Building the Kantorovich potential of four electrons on 7 sites of a Lieb lattice

A finite lattice model has four electrons, at most one per site. The sites are A (1,0), B (3,0), C (3,1), D (0,2), E (1,2), F (2,2), G (1,3):

    A   B
        C
  D E F
    G

The gate-screened pair energy 100(1/r − 1/√(r² + 4)) is rounded to w = 55, 30, 15, 11, 6, 6, 5, 3 at squared distances r² = 1, 2, 4, 5, 8, 9, 10, 13. The mean occupations are ρ = A 0.9, B 0.9, C 0.8, D 0.4, E 0.4, F 0.4, G 0.2. A plan is a mixture of configurations (lists of occupied sites) with these means, and V is the least mean repulsion of any plan. No quantum state with these occupations has less.

The pair energies are
   B  C  D  E  F  G
A 15 11 11 15 11  6
B    55  3  6 11  3
C        5 11 30  6
D          55 15 30
E             55 55
F                30

Given any potential u on the sites, call a configuration's repulsion minus its sum of u its net energy. If c is the lowest of the 35 net energies, averaging gives V ≥ c + Σ u_i ρ_i. Start from the Hartree potential Σ_{j≠i} w_ij ρ_j, rounded: u = A 38, B 66, C 79, D 51, E 83, F 78, G 59. The lowest is ABDF, with c = 66 − 38 − 66 − 51 − 78 = −167, so V ≥ −167 + 253.4 = 86.4.

If every lowest configuration has at most k electrons in a set S, but ρ(S) > k, raising u on S by δ gains δ(ρ(S) − k), until a fuller configuration ties. Each step scans many sets for an S with a large gain. It lists the configurations that are lowest, then one that ties with them soonest and its present net energy. A site written twice counts double, and is raised by 2δ.
1. S = BC has ρ = 1.7 but gets 1 from ABDF. BCDF has 2 there, at 119 − 66 − 79 − 51 − 78 = −155, so δ = 12. Now u = (38, 78, 91, 51, 83, 78, 59), c = −179, V ≥ 94.8.
2. S = ACG has ρ = 1.9 but gets 1 from ABDF, BCDF. ABCE has 2 there, at 113 − 38 − 78 − 91 − 83 = −177, so δ = 2. Now u = (40, 78, 93, 51, 83, 78, 61), c = −181, V ≥ 96.6.
3. S = ACD has ρ = 2.1 but gets at most 2 from ABCE, ABDF, ABFG, BCDF, BCDG. ACDF has 3 there, at 83 − 40 − 93 − 51 − 78 = −179, so δ = 2. Now u = (42, 78, 95, 53, 83, 78, 61), c = −185, V ≥ 96.8.
4. S = ABCFG has ρ = 3.2 but gets 3 from ABCE, ABDF, ACDF, BCDF, BCDG. ABFG has 4 there, at 76 − 42 − 78 − 78 − 61 = −183, so δ = 2. Now u = (44, 80, 97, 53, 83, 80, 63), c = −191, V ≥ 97.2.
5. S = AABBCCDFG has ρ = 6.2 but gets 6 from ABCE, ABDF, ABFG, ACDF, BCDF, BCDG. ABCG has 7 there, at 96 − 44 − 80 − 97 − 63 = −188, so δ = 3. Now u = (50, 86, 103, 56, 83, 83, 66), c = −209, V ≥ 97.8.

The lowest configurations can now be mixed into ρ, and such a plan attains the bound:
probability | configuration | repulsion | sum of u
0.4 | ABCE | 15 + 11 + 15 + 55 + 6 + 11 = 113 | 322
0.2 | ABCG | 15 + 11 + 6 + 55 + 3 + 6 = 96 | 305
0.2 | ABDF | 15 + 11 + 11 + 3 + 11 + 15 = 66 | 275
0.1 | ACDF | 11 + 11 + 11 + 5 + 30 + 15 = 83 | 292
0.1 | BCDF | 55 + 3 + 11 + 5 + 30 + 15 = 119 | 328
Hence V = 0.4·113 + 0.2·96 + 0.2·66 + 0.1·83 + 0.1·119 = 97.8, which is 28.89 below the mean field, Σ_{i<j} w_ij ρ_i ρ_j = 126.69. Relative to that 28.89, the gap was 39% initially, 10% after step 1, 3.5% after step 3 and 2.1% after step 4.

Other starting points would have given:
trial potential | u, rounded | lowest | V ≥ | gap
zero | 0, 0, 0, 0, 0, 0, 0 | ABDF | 66 | 110%
the Fermi–Amaldi potential, 3/4 of Σ_{j≠i} w_ij ρ_j | 29, 50, 59, 38, 62, 58, 44 | ABDF | 81.3 | 57%
the potential of ρ less the one unit of charge nearest the site (its own first) | 37, 61, 68, 23, 50, 50, 25 | ABDF | 91.8 | 21%